Gap of an XYZ ferromagnet at its factorizing field on the honeycomb lattice

Spins ½ sit on the honeycomb lattice (each site has 3 neighbours). H sums a term h over the bonds: P + 3Q, where P projects on |↑↑⟩ − 2|↓↓⟩ and Q on the singlet. Bound the least nonzero level Δ in the limit of large tori.

All bounds are rounded outwards (lower ones down, upper ones up). The percentage width comes from the printed bounds.

In Pauli matrices, h = 1 − (19/20)XX′ − (11/20)YY′ − (1/2)ZZ′ − (3/20)(Z + Z′). The two uniform products of |↑⟩ ± (√2/2)|↓⟩ have zero energy, and overlap by 1/3 per site.

Upper bounds. Call one ground state's spin 0 and the orthogonal spin 1. Then h gives 01 the energy 19/10 and 11 the energy 1/5, with amplitude −11/10 for 01 ↔ 10 and −√2/5 for 01 ↔ 11. Waves of a few flips become orthogonal to both ground states on large tori. One flip spread evenly over all sites costs 3 × 4/5 = 12/5. The normalized uniform waves of one flip and two on bonds have the matrix [[12/5,−2√3/5], [−2√3/5,39/5]], whose lowest level gives Δ ≤ 2.32. Bloch waves of all configurations within 1, 2, 3, 4 moves of one flip (5, 17, 66, 263 per cell, 0.1 s) give 2.32, 2.29, 2.29, 2.28, and 96.2% of the best one's weight is on single flips. Allowing up to 5 moves gains nothing in the first 3 digits.

Lower bounds come from H² ≥ γH. In H², products of disjoint bonds are ≥ 0, and adjacent ones obey {h,h′} ≥ −c(h + h′), with c set by the worse parity sector of three spins:
on ↓↑↑, ↑↓↑, ↑↑↓, ↓↓↓: h + h′ = [[17,−15,0,−4], [−15,30,−15,0], [0,−15,17,−4], [−4,0,−4,16]]/10, {h,h′} = [[60,−255,241,−92], [−255,450,−255,120], [241,−255,60,−92], [−92,120,−92,128]]/100, c = 181/170
Also h ≤ h² ≤ 3h. So each bond is left with γ = 1 − 4 × 181/170 ≈ −3.3, which proves nothing.

Knabe's argument squares the star of bonds at each site, which counts each adjacent pair once and each h² twice. The star of 3 has gap ≥ 0.895 (a root of 25x³ − 250x² + 616x − 369). Then each bond is left with γ = 0.895 + 0.895 − 3 ≈ −1.2, which proves nothing.
The hexagons of bonds have gap ≥ 1.24. Square each instead, correct the count of h², and pay c for the adjacent pairs left over. Then each bond is left with γ = 2 × 1.24 − 3 ≈ −0.52, which proves nothing.

A semidefinite program instead splits H² − γH, sharing out its nearby products and each P and Q among clusters so that every cluster's operator is ≥ 0:
clusters added | shapes so far | unknown weights | Δ ≥ | seconds
three connected sites | 1 | 2 | fails (≈ −1.5) | 0.01
a site with its neighbours and all their mutual bonds | 2 | 5 | 0.565 | 0.03
loops of 6 sites | 3 | 10 | 1.24 | 0.08
all connected sets of 4 | 5 | 22 | 1.25 | 0.09
all connected sets of 5 | 9 | 66 | 1.38 | 0.2
Without the products of disjoint bonds, the last row would give 0.578.

So 1.38 ≤ Δ ≤ 2.28, a width of 39% of the upper bound.